A lower bound on the ⁴S° energy of Cr¹⁹⁺, starting from three moments of the distance between electrons

In Cr¹⁹⁺, N = 5 electrons move around a fixed nucleus of charge Z = 24. In atomic units their nonrelativistic Hamiltonian is H = Σ h_i + Σ 1/r_ij, with h = −½∇² − Z/r and the second sum over the 10 pairs. We bound E, the lowest energy with total spin S = 3/2, orbital angular momentum L = 0 and odd parity, in the continuum and not just in a basis set. H conserves those and the z components of S and L, so we fix them all. States and levels of H always mean those of this sector. Working is shown rounded, but the final bounds have been verified in interval arithmetic from the exact integrals. Bounds on E are rounded outwards, and the windows between them come from the printed numbers. Some other working uses unrounded values, so its last digits may not match, and a number printed as zero may only be small.

Shells and pairs
The levels of h are −Z²/2n², which is −288 for the K shell (1s) and −72 for the L shell (2s and 2p). Call everything orthogonal to them external, or X. There h ≥ −Z²/18 = −32.0. The lowest occupation of the shells is K²L³, with a one-electron energy of −(11/8)Z² = −792. Its only ⁴S° term comes from the configuration 1s² 2p³.

The mean of any function of r₁₂ in a pair state is a combination of the direct and exchange radial integrals F^k and G^k of its k-th Legendre component. For Z = 1 these are:
integral | r₁₂ | 1/r₁₂ | 1/r₁₂²
F⁰(1s,1s) | 35/16 | 5/8 | 2/3
F⁰(1s,2s) | 1007/162 | 17/81 | 0.09007
G⁰(1s,2s) | −896/19683 | 16/729 | 512/10935
F⁰(1s,2p) | 2549/486 | 59/243 | 0.08833
G¹(1s,2p) | −896/2187 | 112/2187 | 256/3645
F⁰(2s,2s) | 2167/256 | 77/512 | 4/105
F⁰(2s,2p) | 2001/256 | 83/512 | 17/420
G¹(2s,2p) | −837/256 | 45/512 | 3/56
F⁰(2p,2p) | 1815/256 | 93/512 | 11/210
F²(2p,2p) | −165/256 | 45/512 | 2/21

They scale as 1/Z, Z and Z². Here are the pair states at Z = 24, with the mean number of pairs that the ⁴S° term has in each.
pair | number | integrals | ⟨r₁₂⟩ | ⟨1/r₁₂⟩ | ⟨1/r₁₂²⟩
1s² ¹S | 1 | F⁰ | 0.09115 | 15.00 | 384.0
1s2s ¹S | 0 | F⁰ + G⁰ | 0.2571 | 5.564 | 78.85
1s2s ³S | 0 | F⁰ − G⁰ | 0.2609 | 4.510 | 24.91
1s2p ¹P° | 3/2 | F⁰ + (1/3)G¹ | 0.2128 | 6.237 | 64.36
1s2p ³P° | 9/2 | F⁰ − (1/3)G¹ | 0.2242 | 5.417 | 37.39
2s² ¹S | 0 | F⁰ | 0.3527 | 3.609 | 21.94
2s2p ¹P° | 0 | F⁰ + (1/3)G¹ | 0.2803 | 4.594 | 33.60
2s2p ³P° | 0 | F⁰ − (1/3)G¹ | 0.3711 | 3.188 | 13.03
2p² ¹S | 0 | F⁰ + (2/5)F² | 0.2847 | 5.203 | 52.11
2p² ³P | 3 | F⁰ − (1/5)F² | 0.3008 | 3.938 | 19.20
2p² ¹D | 0 | F⁰ + (1/25)F² | 0.2943 | 4.444 | 32.37
The pairs 2s² ¹S and 2p² ¹S have the same symmetry. The element between them, −G¹(2s,2p)/√3, is 0.07865 for r₁₂ and −1.218 for 1/r₁₂.

The upper bound
Summed over the pairs, the repulsion is 15.00 + (3/2)·6.237 + (9/2)·5.417 + 3·3.938 = 60.5, so the hydrogenic state has the energy −731.5. With Z − q in place of Z in its orbitals, it has −(11/8)(Z² − q²) + 2.523(Z − q). That is least at q = 0.917, and gives E ≤ −732.6. Hydrogenic orbitals with the separate charges 23.6 for 1s and 21.7 for 2p give E ≤ −733.5.

A first lower bound
Bazley's inequality says that 1/r₁₂ ≥ Π(Π r₁₂ Π)⁻¹Π for any projector Π on pair states. For each pair we may choose Π according to where the other electrons are, since that commutes with everything that acts on the pair. Take Π to project on the KK, KL or LL pair states, whichever makes the number of K electrons 2. The resulting Hamiltonian conserves the occupation of the shells. With two K electrons, each pair within the K and L shells keeps a repulsion of 1/⟨r₁₂⟩. The exception is 2s² ¹S with 2p² ¹S, whose 2 × 2 matrix has to be inverted. That gives them 3.021 and 3.744, with −0.8348 between them. All other pairs keep nothing.

In K²L³ the repulsion kept is 10.97 + (3/2)·4.698 + (9/2)·4.460 + 3·3.325 = 48.1, which gives an energy of −743.9. In K²L²X, the K and L electrons must have spin 1. Of such terms, 1s² 2s 2p ³P° keeps the least repulsion, 10.97 + (1/2)·3.889 + (3/2)·3.833 + (1/2)·4.698 + (3/2)·4.460 + 2.695 = 30.4. In the same way, each other occupation that occurs in the sector has a floor under its energy.
occupation | one-electron energy ≥ | lowest term | repulsion kept | floor
K²L²X | −752.0 | 1s² 2s 2p ³P° | 30.4 | −721.6
K²LX² | −712.0 | 1s² 2s ²S | 18.7 | −693.3
KL⁴ | −576.0 | – | 0 | −576.0
KL³X | −536.0 | – | 0 | −536.0
KL²X² | −496.0 | – | 0 | −496.0
L⁵ | −360.0 | – | 0 | −360.0
L⁴X | −320.0 | – | 0 | −320.0
L³X² | −280.0 | – | 0 | −280.0
Of the remaining occupations that symmetry doesn't rule out, K²X³ has the lowest floor, −661.0.
Every floor is higher, so E ≥ −744.0.

Spending the spare energy
The other occupations have energy to spare, and we can trade it for more repulsion in the lowest one. Write V = 1/r₁₂, W = Π(Π r₁₂ Π)⁻¹Π and Q = 1 − Π. Bazley's inequality loses Δ = ΠVΠ − W. For any operator Y, expanding (1 − r₁₂Y)†V(1 − r₁₂Y) ≥ 0 gives V ≥ Y + Y† − Y†r₁₂Y. With Y = (1 − τ)W + τVΠ, that is V ≥ ΠVΠ − (1 − τ)²Δ + τ(QVΠ + ΠVQ). The last term takes the pair out of Π, and we remove it by completing a square with any κ > 0:
V ≥ ΠVΠ − (1 − τ)²Δ − τ²σ²/κ − κQ, where σ² = ΠV²Π − (ΠVΠ)².
The best τ is Δκ/(Δκ + σ²), which recovers τΔ. In return, a pair that is outside Π now attracts with strength κ. We use this only where the other electrons' shells are those of K²L³ less a pair in Π, with its own κ and τ for KK, KL and LL pairs, and keep Bazley's inequality elsewhere.

For example, 1s2p ³P° has Δ = 5.417 − 1/0.2242 = 0.958 and σ² = 37.39 − 5.417² = 8.04. For small κ a class of pairs recovers about κΔ²/σ². Q can be divided as well. Let a pair with both electrons external pay κ′ in place of κ. If σ′² is the share of σ² that comes from such states, then σ²/κ becomes (σ² − σ′²)/κ + σ′²/κ′. Finding σ′² takes further exact integrals, beyond the three moments. Summed over the pairs:
pairs | Δ | σ² | σ′² | Δ²/σ²
KK | 4.03 | 159 | 110 | 0.10
KL | 6.62 | 74.4 | 27.7 | 0.59
LL | 1.84 | 11.1 | 6.23 | 0.30

Each other occupation pays for every pair whose removal leaves the same shells as removing a pair from K²L³. Its spare energy, the height of its floor above −743.9, has to cover both that payment and the gain in the bound.
occupation | spare energy | payment
K²L²X | 22.3 | 2κ_KL + 2κ_LL
K²LX² | 50.6 | κ′_LL
KL⁴ | 167.9 | 4κ_KK + 6κ_KL
KL³X | 207.9 | κ_KK + 3κ_KL
KL²X² | 247.9 | κ′_KL
L⁵ | 383.9 | 10κ_KK
L⁴X | 423.9 | 4κ_KK
L³X² | 463.9 | κ′_KK

The occupation with the least to spare for each payment is K²L²X. A unit of its spare energy buys at first 0.59/2 = 0.29 from KL pairs or 0.30/2 = 0.15 from LL pairs, if κ′ = κ. It pays nothing for KK pairs, so only the other occupations limit κ_KK. We optimize the prices in several forms, to two digits, and note which occupation has the least left over.
form | κ_KK | κ_KL | κ_LL | κ′_KK | κ′_KL | κ′_LL | least left over | gain
all equal | 4.7 | 4.7 | 4.7 | 4.7 | 4.7 | 4.7 | K²L²X | 3.2
only KK pairs | 38 | 0 | 0 | 38 | 0 | 0 | L⁵ | 2.0
only KK and KL pairs | 27 | 8.8 | 0 | 27 | 8.8 | 0 | K²L²X | 4.5
only KK and LL pairs | 38 | 0 | 9.6 | 38 | 0 | 9.6 | K²L²X | 3.1
κ′ = κ in each class | 30 | 7 | 1.8 | 30 | 7 | 1.8 | K²L²X | 4.7
all free | 31 | 6.1 | 1.8 | 450 | 240 | 44 | K²L²X | 6.5

The proof
KK pairs: σ²/κ is 48.6/31 + 110/450 = 1.81, so take τ = 0.69 ≈ 4.03/(4.03 + 1.81). The loss is 0.31²·4.03 + 0.69²·1.81 = 1.25.
KL pairs: σ²/κ is 46.7/6.1 + 27.7/240 = 7.77, so take τ = 0.46 ≈ 6.62/(6.62 + 7.77). The loss is 0.54²·6.62 + 0.46²·7.77 = 3.57.
LL pairs: σ²/κ is 4.85/1.8 + 6.23/44 = 2.84, so take τ = 0.39 ≈ 1.84/(1.84 + 2.84). The loss is 0.61²·1.84 + 0.39²·2.84 = 1.12.
So K²L³ keeps a repulsion of 60.5 − 5.9 = 54.6, for an energy of −737.4. After paying, the lowest other floors are −721.6 − 2·6.1 − 2·1.8 = −737.4 for K²L²X, −693.3 − 44 = −737.3 for K²LX² and −576.0 − 4·31 − 6·6.1 = −736.6 for KL⁴.

Result
−737.5 ≤ E ≤ −733.5. The window of 4.0 is 6.6% of the hydrogenic state's repulsion, where Bazley's inequality alone left 10.5.